Completing the square for a linear-plus-cubic potential on the line

(a) A particle on the line has H = −d²/dx² + V with V = 4|x|³ + |x|/4 (ħ²/2m = 1). E₀ is its lowest energy. Bound E₀ from below by factorizing H, and from above by a trial state.
(b) As in (a), with V = 4|x|³ + 2|x|.
(c) As in (a), with V = 4|x|³ + 4|x|.

Bounds are rounded outwards (lower ones down, upper ones up). Gaps, and the percentages by which bounds miss, come from the rounded numbers as printed.

(a) The ground state has no node, so work among even states. By symmetry all formulas are written for x > 0.

For real W(x), integrating ‖ψ′ + Wψ‖² by parts gives H = A†A + U, with A = d/dx + W and U = V + W′ − W² (W(0) = 0 leaves no boundary term). As A†A ≥ 0, E₀ ≥ inf U, and a number lies under U if the difference can be written with no negative term.

With W = ax, U = 4x³ − a²x² + x/4 + a, and inf U is largest near a = 1.84. For W = 7x/4,
  W′ = 7/4 and W² = 49x²/16
  U = 4x³ − 49x²/16 + x/4 + 7/4
  U − 8/5 = 4x³ − 49x²/16 + x/4 + 3/20 = 4x(x − 1/2)² + (15/16)(x − 2/5)² ≥ 0
so E₀ ≥ 8/5 = 1.6.

Upper bound. The mean energy of any trial state is at least E₀. The state ψ = e^(−a²x²/2) has ⟨xⁿ⁺²⟩/⟨xⁿ⟩ = (n + 1)/(2a²) and ⟨x⟩ = 1/(√π·a), and kinetic energy a²/2. So ⟨H⟩ = a²/2 + 4/(√π·a³) + 1/(4√π·a), which has a minimum near a = 1.48, and a = 3/2 gives E₀ ≤ 9/8 + 32/(27√π) + 1/(6√π) = 9/8 + 73/(54√π) < 1.888.

So 1.600 ≤ E₀ ≤ 1.888, a gap of 15% of the zero-point energy. Numerically (uncertified) E₀ ≈ 1.8783. On the same scale the lower bound misses it by 15%, and the upper by 0.52%. In the numerical state, ⟨A†A⟩ makes up 17% of E₀ − 8/5 and ⟨U − 8/5⟩ the other 83%.

(b) With W = ax, U = 4x³ − a²x² + 2x + a, and inf U is largest near a = 2.38. For W = 19x/8,
  W′ = 19/8 and W² = 361x²/64
  U = 4x³ − 361x²/64 + 2x + 19/8
  U − 19/8 = 4x³ − 361x²/64 + 2x = 4x(x − 361/512)² + 751x/65536 ≥ 0
so E₀ ≥ 19/8 = 2.375.

Upper bound. The state ψ = e^(−a²x²/2) has ⟨xⁿ⁺²⟩/⟨xⁿ⟩ = (n + 1)/(2a²) and ⟨x⟩ = 1/(√π·a), and kinetic energy a²/2. So ⟨H⟩ = a²/2 + 4/(√π·a³) + 2/(√π·a), which has a minimum near a = 1.57, and a = 19/12 gives E₀ ≤ 361/288 + 6912/(6859√π) + 24/(19√π) < 2.5347.

So 2.3750 ≤ E₀ ≤ 2.5347, a gap of 6.3% of the zero-point energy. Numerically (uncertified) E₀ ≈ 2.53229. On the same scale the lower bound misses it by 6.2%, and the upper by 0.095%. In the numerical state, ⟨A†A⟩ makes up 2% of E₀ − 19/8 and ⟨U − 19/8⟩ the other 98%.

(c) With W = ax, U = 4x³ − a²x² + 4x + a, and inf U is largest near a = 2.83. For W = 14x/5,
  W′ = 14/5 and W² = 196x²/25
  U = 4x³ − 196x²/25 + 4x + 14/5
  U − 14/5 = 4x³ − 196x²/25 + 4x = 4x(x − 1)² + 4x²/25 ≥ 0
so E₀ ≥ 14/5 = 2.8.

Upper bound. The state ψ = e^(−a²x²/2) has ⟨xⁿ⁺²⟩/⟨xⁿ⟩ = (n + 1)/(2a²) and ⟨x⟩ = 1/(√π·a), and kinetic energy a²/2. So ⟨H⟩ = a²/2 + 4/(√π·a³) + 4/(√π·a), which has a minimum near a = 1.67, and a = 5/3 gives E₀ ≤ 25/18 + 108/(125√π) + 12/(5√π) < 3.2305.

So 2.8000 ≤ E₀ ≤ 3.2305, a gap of 13% of the zero-point energy. Numerically (uncertified) E₀ ≈ 3.22972. On the same scale the lower bound misses it by 13%, and the upper by 0.024%. In the numerical state, ⟨A†A⟩ makes up under 1% of E₀ − 14/5 and ⟨U − 14/5⟩ the rest.